The ground-state spin of Mn₁₀ as a 10-site fragment of the face-centred cubic lattice

Sites 1, 2, 3, 8, 9, 10 are Mn⁴⁺ (s = 3/2); sites 4, 5, 6, 7 are Mn³⁺ (s = 2). H = Σ J Sᵢ·Sⱼ over 15 bonds (model values, cm⁻¹):
J = 40 on 1–4, 1–5, 2–6, 2–7, 3–4, 3–7, 4–8, 4–9, 5–9, 6–10, 7–8, 7–10
J = 30 on 3–8
J = 4 on 4–5, 6–7
Without diagonalizing, which total spin from 0 to 17 has the least energy E(S)? M is the total Sᶻ.

Bounds are rounded outwards (lower ones down, upper ones up). Differences and the percentage come from the printed bounds.

Lieb–Mattis fails on the loop 1–4–5–1, with its 3 antiferromagnetic bonds. A best collinear state turns 4, 5, 6, 7 down and frustrates 3–8, 4–5, 6–7, for an energy −1539.5 + 2×99.5 = −1340.5 and |M| = 1.

S(A) sums the spins on the sites A, and a ⊗ b → c gives the sizes of two spins and of their sum. In a coupled state Sᵢ acts as gᵢS(A) (projection theorem), with g = 1 at first. Joining A to B adds the energy K times the product S(A)·S(B), where K = Σ J gᵢgⱼ over the bonds between them:
  Align S(1,9) to 3: g = 1/2.
  Align S(2,8,10) to 9/2: g = 1/3.
  Align S(4,5) to 4: g = 1/2, inner bonds 4×4 = 16.
  S(2,8,10) with S₆, 9/2 ⊗ 2 → 5/2: product (8.75 − 24.75 − 6)/2 = −11, K = 2×40×(1/3) = 80/3, energy −880/3; g scales by (24.75 − 11)/8.75 = 11/7 and −4/7.
  S(2,6,8,10) with S₃, 5/2 ⊗ 3/2 → 4: product (20 − 8.75 − 3.75)/2 = 3.75, K = 30×(11/21) = 110/7, energy 825/14; g scales by (8.75 + 3.75)/20 = 5/8 and 3/8.
  S(2,3,6,8,10) with S₇, 4 ⊗ 2 → 2: product (6 − 20 − 6)/2 = −10, K = 3×40×(55/168) + 40×(3/8) + 4×(−5/14) = 370/7, energy −3700/7; g scales by (20 − 10)/6 = 5/3 and −2/3.
  S(1,9) with S(2,3,6,7,8,10), 3 ⊗ 2 → 5: product (30 − 12 − 6)/2 = 6, K = 0, energy 0; g scales by (12 + 6)/30 = 3/5 and 2/5.
  S(1,2,3,6…10) with S(4,5), 5 ⊗ 4 → 1: product (2 − 30 − 20)/2 = −24, K = 4×40×(3/10)×(1/2) + 40×(1/4)×(1/2) + 40×(55/252)×(1/2) = 2102/63, energy −16816/21.
So min E ≤ 16 − 880/3 + 825/14 − 3700/7 − 16816/21 = −65005/42, with S = 1. A matrix-product state certifies E(1) ≤ −1607.5. Any sector with a lower bound above that is out.

Split H − 80M into solvable pieces and their symmetry images, whose minima add up to a lower bound. M′ is a piece's own M:
  0.5 S₄·S(1,3) − M′ is least at 2 ⊗ 3 → 1: 0.5×(−8) − 1×1 = −5 [8 images]
  4 S₄·S(3,8) − 8M′ is least at 2 ⊗ 3 → 1: 4×(−8) − 8×1 = −40; likewise S₇·S(3,8)
  20 S₄·S(1,3,8,9) is least at 2 ⊗ 6 → 4: 20×(−14) = −280; likewise S₇·S(2,3,8,10)
  21 S₅·S(1,9) − 42M′ is least at 2 ⊗ 3 → 1: 21×(−8) − 42×1 = −210; likewise S₆·S(2,10)
  S(1,4,5)² − 2M′ is least at spin 1/2: 0.75 − 2×(1/2) = −0.25; likewise S(2,6,7)², S(4,5,9)² and S(6,7,10)²
  7.5 S(3,4,8)² − 30M′ is least at spin 1: 7.5×2 − 30×1 = −15; likewise S(3,7,8)²
  17 S(1,9)·S(4,5) − 34M′ is least at 3 ⊗ 4 → 1: 17×(−15) − 34×1 = −289; likewise S(2,10)·S(6,7)
Bonds in several pieces get their full J: 20 + 17 + 2 + 2×0.5 = 40 on 1–4; 21 + 17 + 2 = 40 on 1–5; 20 + 15 + 4 + 2×0.5 = 40 on 3–4; 2×15 = 30 on 3–8; 2×2 = 4 on 4–5 (and bonds equivalent by symmetry). The pieces' fields total 42 + 34 + 2 + 2×1 = 80 on 1, 2, 9, 10; 2×30 + 2×8 + 4×1 = 80 on 3, 8; 34 + 30 + 8 + 2×2 + 4×1 = 80 on 4, 7; 42 + 34 + 2×2 = 80 on 5, 6. Subtract the squares' s(s+1) terms, 265.5. The sum is −8×5 − 2×40 − 2×280 − 2×210 − 4×0.25 − 2×15 − 2×289 − 265.5 = −1974.5, so at M = S, E(S) ≥ −1974.5 + 80S. That reaches −1607.5 at S ≈ 4.59, and excludes S ≥ 5.

A moment bound minimizes ⟨H⟩ requiring only ⟨O†O⟩ ≥ 0 for spin polynomials O of a given degree (at degree 3, scalars and vectors on connected sites), and that S² acts as S(S+1) in the moments used. Optimality adds two facts about a sector's lowest state: ⟨[H, Sᵢ·Sⱼ×Sₖ]⟩ = 0, and ⟨[O, [H, O]]⟩ ≥ 0 for O = Σ c Sᵢ·Sⱼ. Certified bounds on E(S) (costs are for S = 1), with a dash where one wasn't run:
S | multiplets | degree 1 (14 moments, <0.1 s) ≥ | degree 2 (209, 0.1 s) ≥ | + optimality (209, 0.5 s) ≥ | + degree 3 (688, 1 s) ≥ | trial ≤
0 | 7550 | −1943.5 | −1545.5 | −1544.4 | −1541.4 | −1540.3
1 | 21,390 | −2081.5 | −1610.2 | −1609.5 | −1607.7 | −1607.5
2 | 31,781 | −2094.5 | −1577.9 | −1576.2 | −1571.3 | −1569.7
3 | 37,409 | −2045.2 | −1525.4 | – | – | –
4 | 38,085 | −1978.6 | −1453.7 | – | – | –
5 | 34,645 | −1894.2 | −1362.5 | – | – | –
The spins not listed are already excluded.

Degree 1 removes none; degree 2 removes S = 0, 2, 3 and 4. E(1) is enclosed to 0.2 cm⁻¹ (0.012% of 1607.5). So the ground state has S = 1, as the collinear state suggests. The lowest level of another spin lies between −1571.3 + 1607.5 = 36.2 and −1569.7 + 1607.7 = 38 cm⁻¹ higher.

Uncertified mean ⟨Sᶻᵢ⟩ at M = S = 1 in the last relaxation (trial state in brackets): 0.75 (0.75) on {1,2,9,10}, 0.86 (0.86) on {3,8}, −0.97 (−0.97) on {4,7}, −0.89 (−0.89) on {5,6}.